Frustrating spins 1/2 on a triangulated polyhedron with 10 vertices

All 10 sites have spin s = 1/2. H = Σ J Sᵢ·Sⱼ over 24 bonds:
J = 1 on 1–2, 1–3, 1–8, 2–6, 3–4, 3–6, 4–5, 4–9, 5–6, 6–7, 6–8, 6–9, 7–10, 8–10, 9–10
J = x on 2–3, 2–8, 3–5, 3–8, 3–9, 5–9, 7–8, 7–9, 8–9
As x rises from 0, bound the first point x* at which the ground state's total spin changes.

Bounds are rounded outwards (lower ones down, upper ones up), and the intercepts and slopes of the states' lines are rounded up. Percentages come from the printed bounds.

Write H = A + xB. For x ≤ 0, Lieb–Mattis applies to the sublattices {1,4,6,10} and {2,3,5,7,8,9}, of spins 4×1/2 = 2 and 6×1/2 = 3, so S = 1. Let E be the lowest energy with S = 1, and F that of the other 5 sectors. Certified diagonalization (<0.1 s) gives, at x = 0:
S | multiplets | energy ≥ | slope ⟨B⟩ ≤
0 | 42 | −4.618 | 1.180
1 | 90 | −5.508 | 2.071
2 | 75 | −4.250 | 2.035
3 | 35 | −2.389 | 2.132
4 | 9 | −0.019 | 2.236
The one sector left out has energy ≥ 3.749.

Split B into solvable pieces, with S(…) summing spins:
  0.5 S(2,3,8)² ≥ 0.5×(1/2)×(3/2) = 0.375; likewise S(3,5,9)² and S(7,8,9)²
Subtract the squares' s(s+1) terms, 4.5×0.75 = 3.375. So B ≥ 3×0.375 − 3.375 = −2.25. By Weyl, F ≥ −4.618 − 2.25x while E's state at x = 0 gives E ≤ −5.507 + 2.071x, so x* ≥ 0.889/4.321 ≥ 0.205.

E and F are concave, so they lie above their chords and below their states' lines ⟨A⟩ + x⟨B⟩. The spin holds while one of E's lines is under F's chords, and has changed once one of F's lines is under E's chords. A coarse scan first finds the spin changed at x = 1, so start there.
x = 1: E ≥ −4.098 with line −2.779 − 1.318x, and F ≥ −4.5 (S = 0) with line −3.894 − 0.604x.
  −5.507 + 2.071x minus F's chord is −0.889 at 0 and 1.064 at 1, so x* ≥ 1×0.889/1.953 ≥ 0.45.
  −3.894 − 0.604x minus E's chord is 1.614 at 0 and −0.4 at 1, so x* ≤ 1×1.614/2.014 ≤ 0.81.
x = 0.6: E ≥ −4.311 with line −5.418 + 1.848x, and F ≥ −4.29 (S = 0) with line −4.007 − 0.469x.
  [0, 0.6] is safe: at worst, at 0.6, −4.309 < −4.290.
  −5.418 + 1.848x minus F's chord is −0.0192 at 0.6 and 0.93 at 1, so x* ≥ 0.6 + 0.4×0.0192/0.9492 ≥ 0.608.
  −4.007 − 0.469x minus E's chord is 0.0226 at 0.6 and −0.378 at 1, so x* ≤ 0.6 + 0.4×0.0226/0.4006 ≤ 0.623.
x = 0.63: E ≥ −4.2555 with line −5.3956 + 1.81x, and F ≥ −4.3034 (S = 0) with line −4.0033 − 0.476x.
  −5.3956 + 1.81x minus F's chord is −0.0196 at 0.6 and 0.0481 at 0.63, so x* ≥ 0.6 + 0.03×0.0196/0.0677 ≥ 0.6086.
  −4.0033 − 0.476x minus E's chord is 0.0221 at 0.6 and −0.04768 at 0.63, so x* ≤ 0.6 + 0.03×0.0221/0.06978 ≤ 0.6096.

So 0.6086 ≤ x* ≤ 0.6096. The width is 0.16% of the lower end, and Weyl's bound reached 34% of that end. To first order in x, S = 0 would cross at (−4.618 + 5.508)/(2.071 − 1.18) ≈ 0.999. Classical spins start to cant near 0.522. Further diagonalization finds a ground state with S = 0 at x = 0.611, 1, 1.5, 2, 3, 5 and 10.